Certified correlations of the spin-(1, ½) Heisenberg two-leg ladder

Each cell n ∈ ℤ has spins aₙ and bₙ of lengths 1 and ½ (ħ = 1), and

H = Σₙ [aₙ·aₙ₊₁ + bₙ·bₙ₊₁ + 0.25 aₙ·bₙ].

Bound the mean of O = bₙ·aₙ₊₁, averaged over n, in every ground state, and then other correlations.

Bounds, including those on probabilities, are rounded outwards (lower ones down, upper ones up). Widths and probabilities come from the printed bounds.

The spectrum of O runs from −1 to 0.5. A matrix-product state of bond dimension χ = 48 has energy at most U = −1.8965 per cell. A ground state of H is a trial state for H + tΣₙO, so if that operator's energy is at least L(t), then t⟨O⟩ ≥ L(t) − U.

For t = 0.5, that operator is the sum of the translates of

K = 0.5 a₂·a₃ + 0.5 a₃·a₄ + 0.5 b₁·b₂ + 0.5 b₂·b₃ + 0.1 a₂·b₂ + 0.15 a₃·b₃ + 0.5 b₂·a₃.

The lowest sectors of K begin at −2.062 for total spin ½, −2.052 for 3/2 and −1.563 for 5/2. So ⟨O⟩ ≥ (−2.062 + 1.8965)/0.5 ≥ −0.331.

Averaged over translations, any state's density matrix on the consecutive sites b₁, a₂, b₂, a₃, b₃, a₄, b₄, a₅, b₅ (written b₁…b₅) has equal marginals on its first and last seven spins. Minimizing the energy over all such matrices, at round values of t picked with hindsight from the optimization below, gives:

t | L(t) | ⟨O⟩
−5 | −4.317 | ≤ 0.485
−2 | −2.852 | ≤ 0.478
−1 | −2.385 | ≤ 0.489
0.2 | −1.9686 | ≥ −0.361
0.5 | −2.006 | ≥ −0.219
1 | −2.284 | ≥ −0.388

With t optimized for each side, and shown rounded, the interval closes as follows. Each row rests on separate certificates, which are not printed. At infinite t, H drops out, which leaves a bound on O alone, such as an end of its spectrum. Widths are fractions of the operator's spectral range.

best cluster tried of each length, by L(0) | L(0) | best t (lower, upper) | ⟨O⟩ | width | time
a₁…b₂ | −2.767 | 2.201, −∞ | −0.863 to 0.5 | 91% | 0.3 s
a₁…a₃ | −2.270 | 1.056, −∞ | −0.542 to 0.5 | 69% | 0.1 s
b₁…a₄ | −2.037 | 0.4378, −4.0 | −0.311 to 0.493 | 54% | 0.1 s
b₁…b₄ | −2.034 | 0.47, −3.9 | −0.297 to 0.493 | 53% | 0.2 s
a₁…b₄ | −2.034 | 0.47, −3.9 | −0.297 to 0.493 | 53% | 0.6 s
b₁…b₅ | −2.000 | 0.421, −2.0 | −0.210 to 0.478 | 46% | 5 s

Without any U, b₁…b₅ allows −1 to 0.5; with U = −1.37499 (χ = 1), −0.860 to 0.5; with U = −1.697 (χ = 2), −0.565 to 0.5; with U = −1.849 (χ = 4), −0.313 to 0.494; with U = −1.875 (χ = 8), −0.259 to 0.487.

The same method bounds other means. The last two columns, from the density matrix that gives L(0) and from the trial state, are uncertified.

operator | spectral range | proved on b₁…b₅ | width | at L(0) | trial state
aₙ·aₙ₊₁ | 3 | −1.501 to −1.345 | 5.2% | −1.480 | −1.379
bₙ·bₙ₊₁ | 1 | −0.468 to −0.343 | 13% | −0.457 | −0.428
aₙ·bₙ | 1.5 | −0.664 to 0.199 | 58% | −0.247 | −0.360
bₙ·aₙ₊₁ | 1.5 | −0.210 to 0.478 | 46% | 0.234 | 0.307
bₙ·aₙ₊₂ | 1.5 | −0.576 to 0.200 | 52% | −0.247 | −0.280
aₙ·aₙ₊₂ | 3 | 0.610 to 1 | 13% | 1.000 | 0.781
bₙ·bₙ₊₂ | 1 | −0.001 to 0.25 | 25% | 0.211 | 0.189
aₙ·bₙ₊₂ | 1.5 | −0.576 to 0.200 | 52% | −0.247 | −0.280
bₙ·aₙ₊₃ | 1.5 | −0.212 to 0.485 | 46% | 0.234 | 0.242

These averages over n have consequences. The spins aₙ and aₙ₊₁ are entangled for at least some n, as −1.345 < −1, the limit for separable states. The spins bₙ and bₙ₊₁ are entangled for at least some n, as −0.343 < −0.25, and form a singlet with mean probability 59.3 to 71.8%. The spins aₙ and bₙ add up to ½ with mean probability 20.0 to 77.6%. The signs of ⟨aₙ·bₙ⟩, ⟨bₙ·aₙ₊₁⟩, ⟨bₙ·aₙ₊₂⟩, ⟨bₙ·bₙ₊₂⟩, ⟨aₙ·bₙ₊₂⟩ and ⟨bₙ·aₙ₊₃⟩ stay open.